XY star of seven spins with a staggered mode

With Pauli matrices X, Y, Z, and no cut-off on the quanta, whose energy is the unit,
H = h + a†a + gV(a + a†), g = 0.2,
h = 0.25(X₁X₂ + Y₁Y₂ + X₁X₃ + Y₁Y₃ + X₁X₄ + Y₁Y₄ + X₁X₅ + Y₁Y₅ + X₁X₆ + Y₁Y₆ + X₁X₇ + Y₁Y₇),
V = Z₁ − Z₂ − Z₃ − Z₄ − Z₅ − Z₆ − Z₇.
Enclose the lowest energy E.

Bounds are rounded outwards (lower ones down, upper ones up). Gaps come from the printed numbers.

h has the lowest level −1.732. With |A|² = A†A, dropping |a + gV|² leaves h − 0.04V² ≥ −2.623, where
V² = 7 − 2(Z₁Z₂ + Z₁Z₃ + Z₁Z₄ + Z₁Z₅ + Z₁Z₆ + Z₁Z₇ − Z₂Z₃ − Z₂Z₄ − Z₂Z₅ − Z₂Z₆ − Z₂Z₇ − Z₃Z₄ − Z₃Z₅ − Z₃Z₆ − Z₃Z₇ − Z₄Z₅ − Z₄Z₆ − Z₄Z₇ − Z₅Z₆ − Z₅Z₇ − Z₆Z₇).
The bound ignores the commutators
C = [h, V] = i(X₁Y₂ − Y₁X₂ + X₁Y₃ − Y₁X₃ + X₁Y₄ − Y₁X₄ + X₁Y₅ − Y₁X₅ + X₁Y₆ − Y₁X₆ + X₁Y₇ − Y₁X₇),
D = [V, C] = −4(X₁X₂ + Y₁Y₂ + X₁X₃ + Y₁Y₃ + X₁X₄ + Y₁Y₄ + X₁X₅ + Y₁Y₅ + X₁X₆ + Y₁Y₆ + X₁X₇ + Y₁Y₇),
C†C = 12 − 2(Z₁Z₂ + Z₁Z₃ + Z₁Z₄ + Z₁Z₅ + Z₁Z₆ + Z₁Z₇ − X₂X₃ − Y₂Y₃ − X₂X₄ − Y₂Y₄ − X₂X₅ − Y₂Y₅ − X₂X₆ − Y₂Y₆ − X₂X₇ − Y₂Y₇ − X₃X₄ − Y₃Y₄ − X₃X₅ − Y₃Y₅ − X₃X₆ − Y₃Y₆ − X₃X₇ − Y₃Y₇ − X₄X₅ − Y₄Y₅ − X₄X₆ − Y₄Y₆ − X₄X₇ − Y₄Y₇ − X₅X₆ − Y₅Y₆ − X₅X₇ − Y₅Y₇ − X₆X₇ − Y₆Y₇).

Eigenstates have ⟨[H, Va]⟩ = ⟨(C − V)a − gV²⟩ = 0. Adding cg times this and its adjoint turns the square into |a + g(1 − c)V − gcC|², and leaves h − g²[(1 + c²)V² − c(1 − c)D + c²C†C]. Its lowest level, a lower bound on E for any c, is at least −2.607 at c = 0.03, −2.599 at 0.05, −2.591 at 0.1, −2.599 at 0.15 and −2.624 at 0.2 (near the best of eleven values tried, 50 ms in all). For c = 0.1 the operator is
h − 0.0404V² + 0.0036D − 0.0004C†C.

The adiabatic bound works with the coordinate q = (a + a†)/2 instead. The zero-point energy of an oscillator of frequency κ gives a†a ≥ (1 − κ²)q² − (1 − κ)/2, and what is left can be minimized at each q. The lowest level of h + 0.4qV is concave in q, so it lies above its chords, and its slope is at most 2.8 in size. At q = 0, ±0.2, …, ±1.6 it is at least −1.733, −1.83, −2.094, −2.516, −2.982, −3.463, −3.957, −4.46, −4.972. With κ = 0.15 the worst piece is −0.939 − 2.515q + 0.9775q² − 0.425, at q ≈ 1.286, so E ≥ −2.982. A finer and wider grid gives −2.980 at κ = 0.15, and a coherent state at q = 1.25 gives E ≤ −2.518.

Ritz gives −1.905 with 1 quantum, −2.231 with 2, −2.485 with 4 and −2.54288 with 8. From below, E ≥ x if every 128×128 pivot Fₙ = h + n − x − (n + 1)g²VFₙ₊₁⁻¹V is positive, where a completed square shows Fₙ ≥ n/2 for large n. With that and Ritz at 21 quanta, E is in [−2.5432716, −2.5432715] (0.3 s). Relative to the shift from h's level (≈ 0.811) the gaps are 9.8% (square), 5.9% (commutator) and 54% (adiabatic).

uncertified means | h | V² | D | C†C
lowest level at c = 0 | −1.03 | 39.94 | 16.41 | 24.00
at c = 0.1 | −1.00 | 40.47 | 16.05 | 24.00
Ritz state, with ⟨a†a⟩ ≈ 1.5 | −0.96 | 41.05 | 15.32 | 24.00

As g varies, with the lower bounds on the left:
g | square | commutator (c) | adiabatic (κ) | E | coherent state
0.05 | −1.745 | −1.739 (0.15) | −1.790 (0.92) | [−1.737, −1.736] | −1.734
0.1 | −1.783 | −1.760 (0.15) | −1.927 (0.65) | [−1.752, −1.751] | −1.742
0.15 | −1.958 | −1.934 (0.1) | −2.305 (0.3) | [−1.901, −1.900] | −1.879
0.2 | −2.623 | −2.591 (0.1) | −2.980 (0.15) | [−2.544, −2.543] | −2.518
0.3 | −4.788 | −4.757 (0.05) | −5.182 (0.05) | [−4.709, −4.708] | −4.694
0.4 | −8.067 | −8.045 (0.05) | −8.500 (0.05) | [−8.011, −8.010] | −8.004